Thermal correlation of the spin-½ XYZ model on the orthogonal-dimer chain at T = 12

The infinite orthogonal-dimer chain has sites A, B, C and D in each cell (x). The bonds are A–B, A–C, A–D(−1), B–C, B–D, C–D and their translates, where a bare letter means cell 0. Each site has Pauli matrices X, Y, Z, and H is the sum of XᵢXⱼ − 2 YᵢYⱼ + 4 ZᵢZⱼ over bonds. Bound ⟨Z₁Z₂⟩, where spin 1 is on A and spin 2 is on B, in any equilibrium state at temperature T = 12 that has all of H's symmetries.

Bounds are rounded outwards (lower ones down, upper ones up), unless marked "about". Gaps come from the printed numbers.

In equilibrium no local operator a can lower the free energy, which gives the energy–entropy balance ⟨a†[H,a]⟩/T ≥ ⟨a†a⟩ ln(⟨a†a⟩/⟨aa†⟩). The right side is convex, and so at least its tangent (1 + t)⟨a†a⟩ − c⟨aa†⟩ whenever c ≥ eᵗ.

Number the nearby sites 3 = C, 4 = D(−1), 5 = D. Then [H, X₁] = 4iZ₁Y₂ + 8iY₁Z₂ + 4iZ₁Y₃ + 8iY₁Z₃ + 4iZ₁Y₄ + 8iY₁Z₄ and [H, Z₁] = −2iY₁X₂ − 4iX₁Y₂ − 2iY₁X₃ − 4iX₁Y₃ − 2iY₁X₄ − 4iX₁Y₄, and so on. Symmetry, with complex conjugation, reduces the averages needed below to m₁ = ⟨Z₁Z₂⟩, m₂ = ⟨X₁X₂⟩, m₃ = ⟨Y₁Y₂⟩, m₄ = ⟨Y₂Y₃⟩, m₅ = ⟨Z₂Z₃⟩, m₆ = ⟨Z₁Z₅⟩, m₇ = ⟨X₂X₃⟩, m₈ = ⟨Y₁Y₄⟩, m₉ = ⟨X₁X₄⟩, m₁₀ = ⟨Z₁Z₄⟩ and m₁₁ = ⟨X₂X₄⟩. Each inequality is scaled to whole numbers.

For a lower bound:
a = −iY₂ − Z₁X₂ has ⟨a†a⟩ = 2 − 2m₁, ⟨aa†⟩ = 2 + 2m₁ and ⟨a†[H,a]⟩ = 16 − 16m₁ − 8m₂ + 4m₃ + 4m₄ − 16m₅ + 16m₆ − 2m₇ + 4m₈ − 2m₉, and with t = 3/2, c = 9/2 gives 32 + 76m₁ − 4m₂ + 2m₃ + 2m₄ − 8m₅ + 8m₆ − m₇ + 2m₈ − m₉ ≥ 0.
The positive operator (1 + Z₂Z₃)(1 + Z₁Z₃) gives 1 + 2m₁ + m₅ ≥ 0.
Added with weights 1, 8, these make 40 + 92m₁ − 4m₂ + 2m₃ + 2m₄ + 8m₆ − m₇ + 2m₈ − m₉ ≥ 0. As no m exceeds 1 in size, m₁ ≥ −15/23, about −0.652.

For an upper bound:
a = −iY₂ + Z₁X₂ has ⟨a†a⟩ = 2 + 2m₁, ⟨aa†⟩ = 2 − 2m₁ and ⟨a†[H,a]⟩ = −16 − 48m₁ − 8m₂ + 12m₃ + 4m₄ − 16m₅ − 16m₆ − 2m₇ + 4m₈ − 2m₉, and with t = 1/4, c = 9/7 gives −53 − 381m₁ − 28m₂ + 42m₃ + 14m₄ − 56m₅ − 56m₆ − 7m₇ + 14m₈ − 7m₉ ≥ 0.
a = −iY₂ − iY₁ + Z₁X₂ has ⟨a†a⟩ = 3 + 2m₁ − 2m₂ + 2m₃, ⟨aa†⟩ = 3 − 2m₁ + 2m₂ + 2m₃ and ⟨a†[H,a]⟩ = −12 − 60m₁ + 4m₂ − 4m₃ + 4m₄ − 16m₅ − 16m₆ + 2m₇ + 4m₈ − 4m₉ − 8m₁₀ + 4m₁₁, and with t = 1/4, c = 9/7 gives −75 − 846m₁ + 454m₂ − 22m₃ + 28m₄ − 112m₅ − 112m₆ + 14m₇ + 28m₈ − 28m₉ − 56m₁₀ + 28m₁₁ ≥ 0.
The positive operator (1 − Z₂Z₅)(1 + Z₁Z₅) gives 1 − 2m₁ + m₆ ≥ 0.
The positive operator (1 + Z₂Z₃)(1 − Z₁Z₃) gives 1 − 2m₁ + m₅ ≥ 0.
Added with weights 13, 1, 816, 816, these make 868 − 9063m₁ + 90m₂ + 524m₃ + 210m₄ − 24m₅ − 24m₆ − 77m₇ + 210m₈ − 119m₉ − 56m₁₀ + 28m₁₁ ≥ 0. As no m exceeds 1 in size, m₁ ≤ 2230/9063, about 0.246.

Imposing this for every a on k connected sites, at 12 equally spaced t up to ±1.375, with stationarity and positive density matrices on k + 1 sites, is a semidefinite program. Gaps are relative to the size of a 14-site cluster's uncertified −0.24.
k | shapes of k sites | unknown averages | m₁ ≥ | m₁ ≤ | gap | time
1 | 2 | 9 | −1.000 | 0.807 | 753% | 0.4 s
2 | 3 | 15 | −0.515 | −0.005 | 213% | 0.4 s
3 | 3 | 102 | −0.377 | −0.114 | 110% | 3 s

At k = 3, the range is [−0.989, 0.984] without the balance inequalities, [−0.661, −0.089] with only the negative t, [−0.377, −0.103] with only the positive t, and [−0.384, −0.109] with four t up to ±1.125. Leaving out stationarity gives [−0.378, −0.113]. At other temperatures, with the t spaced to suit, it is [−0.087, −0.064] at T = 48, [−0.182, −0.099] at T = 24, [−0.636, −0.075] at T = 6 and [−0.850, −0.022] at T = 3.